Bounds on the magnetization of the infinite-U Hubbard model on a chain with triangles and four sites per cell at n = 7/8

Spin-½ electrons move on an infinite one-dimensional lattice with sites A, B, C and D in each cell, and the operators c are projected so that no site is doubly occupied. Each cell's bonds, with the far end's cell offset in brackets, are of four types:
  α: A–B, B–A(1)
  β: A–D
  γ: C–D
  δ: B–B(1)
Coordination numbers are 3 for A, 4 for B, 1 for C, and 2 for D.

  H = −Σ_bonds t T_ij,

with T_ij = Σ_σ (c†_iσ c_jσ + h.c.) and n_i = n_i↑ + n_i↓. Here t = 1. There are n = 7/8 electrons per site, or 7/2 per cell. Let m be twice the total Sᶻ per site, and e(m) the lowest energy per site at that m. How large can m be in a ground state, with and without a field term −b m?

Bounds are rounded outwards (lower ones down, upper ones up), and a tiny safety margin can shift even round values. Percentages come from the printed numbers, and the percentage of saturation is rounded up.

Lower bounds come from Anderson's argument. In a symmetry-averaged state equivalent terms have equal means, so one cell of H − μ Σ n_i − 2bSᶻ has the same mean as any cluster operator h with the same total coefficient for each type of term. That mean is at least the lowest level of h over all particle numbers. The coefficients are optimized on the sites B0 A1 B1 C1 D1, and then on B0 A1 B1 A2 B2 C2 D2 A3 B3, there with T_ij and S_i·S_j allowed on further pairs (S_i the spin at i), in 4 s a point. Sites are named by position, so B1 is site B of cell 1. Upper bounds are from matrix-product states of bond dimension up to 56. The gap between the two is given relative to the energy 0.3331 that the lowest trial state gains over uncorrelated sites, filled at random. These have energy 0.

At m = 1/8, with sites numbered from 1 as listed, the coefficients on five sites, at μ = 3.33 and b = 0, round to
  h = −2(T_12 + T_23)/2 − T_25 − T_45 − T_13 − 3.33 n_2 − 3.33(n_1 + n_3)/2 − 3.33 n_4 − 3.33 n_5.
With 0, 1, 2, … electrons the lowest levels are about 0.00, −5.05, −8.99, −11.53, −13.321, −13.320. The proved minimum gives e ≥ [−13.3214 + 3.33 × 3.5]/4 = −0.4166.

At m = 3/4, the coefficients on five sites, at μ = 1.33 and b = 0.67, round to
  h = −2(T_12 + T_23)/2 − T_25 − T_45 − T_13 − 1.33 n_2 − 1.33(n_1 + n_3)/2 − 1.33 n_4 − 1.33 n_5 − 1.34 Sᶻ_2 − 1.34(Sᶻ_1 + Sᶻ_3)/2 − 1.34 Sᶻ_4 − 1.34 Sᶻ_5.
The levels are about 0.00, −3.85, −6.61, −7.85, −8.001, −8.000. The proved minimum gives e ≥ [−8.0012 + 1.33 × 3.5 + 0.67 × 3]/4 ≥ −0.3341. A separate certificate, not shown, has less rounded coefficients, and its own minimum over all particle numbers gives −0.3339.

The table's other lower bounds, including all those on 9 sites, come from separate certificates that are not shown. Unless stated otherwise, what follows uses the better lower bound in each row. Full polarization is m = 7/8. Each certificate holds at every m, as a line of slope b below e(m).
m | lower bound, 5 sites | lower bound, 9 sites | upper bound | gap | the better bound's line
0 | −0.4166 | −0.3492 | −0.3330 | 4.9% | −0.3492
1/8 | −0.4166 | −0.3492 | −0.3331 | 4.8% | −0.3492
3/8 | −0.4166 | −0.3493 | −0.3331 | 4.9% | −0.3493
1/2 | −0.4166 | −0.3491 | −0.3330 | 4.8% | −0.3501 + 0.002m
5/8 | −0.4111 | −0.3476 | −0.3307 | 5.1% | −0.4276 + 0.128m
3/4 | −0.3339 | −0.3053 | −0.2926 | 3.8% | −0.6233 + 0.424m
7/8 | −0.2501 | −0.2423 | −0.2396 | 0.81% | –
At full polarization any large enough b will do, so no line is listed.

Without a field, no line may lie above a trial energy at the ground state's m. Here the state with m = 1/8 reaches −0.3331, so m ≤ (−0.3331 + 0.6233)/0.424 ≤ 0.69. That is 79% of saturation at most. By convexity and spin reversal e(0) is the minimum, so full polarization costs at least −0.2423 + 0.3331 = 0.0908 and at most −0.2396 + 0.3492 = 0.1096 per site. To beat the state with m = 3/4, saturation needs b ≥ (−0.2423 + 0.2926)/0.125 ≥ 0.402.

In a field, m minimizes e − bm. A line a + sm and a trial value Φ of e − bm then require a + (s − b)m ≤ Φ.
  At b = 0.08 the state with m = 5/8 reaches −0.3807, so m ≥ (−0.3807 + 0.3492)/(0 − 0.08) ≥ 0.39 and m ≤ (−0.3807 + 0.6233)/(0.424 − 0.08) ≤ 0.71.
  At b = 0.16 the state with m = 5/8 reaches −0.4307, so m ≥ (−0.4307 + 0.3501)/(0.002 − 0.16) ≥ 0.51 and m ≤ (−0.4307 + 0.6233)/(0.424 − 0.16) ≤ 0.73.
  At b = 0.26 the state with m = 5/8 reaches −0.4932, so m ≥ (−0.4932 + 0.3501)/(0.002 − 0.26) ≥ 0.55 and m ≤ (−0.4932 + 0.6233)/(0.424 − 0.26) ≤ 0.80.
  At b = 0.34 the state with m = 3/4 reaches −0.5476, so m ≥ (−0.5476 + 0.3501)/(0.002 − 0.34) ≥ 0.58.

Convexity also brackets the field that holds a given m between chords (lower limits under 0.01 are left out):
  m = 1/8: b ≤ (−0.3307 + 0.3492)/0.5 ≤ 0.04
  m = 3/8: b ≤ (−0.3307 + 0.3493)/0.25 ≤ 0.08
  m = 1/2: b ≤ (−0.3307 + 0.3491)/0.125 ≤ 0.15
  m = 5/8: b ≤ (−0.2396 + 0.3476)/0.25 ≤ 0.44
  m = 3/4: b ≥ (−0.3053 + 0.3307)/0.125 ≥ 0.20 and b ≤ (−0.2396 + 0.3053)/0.125 ≤ 0.53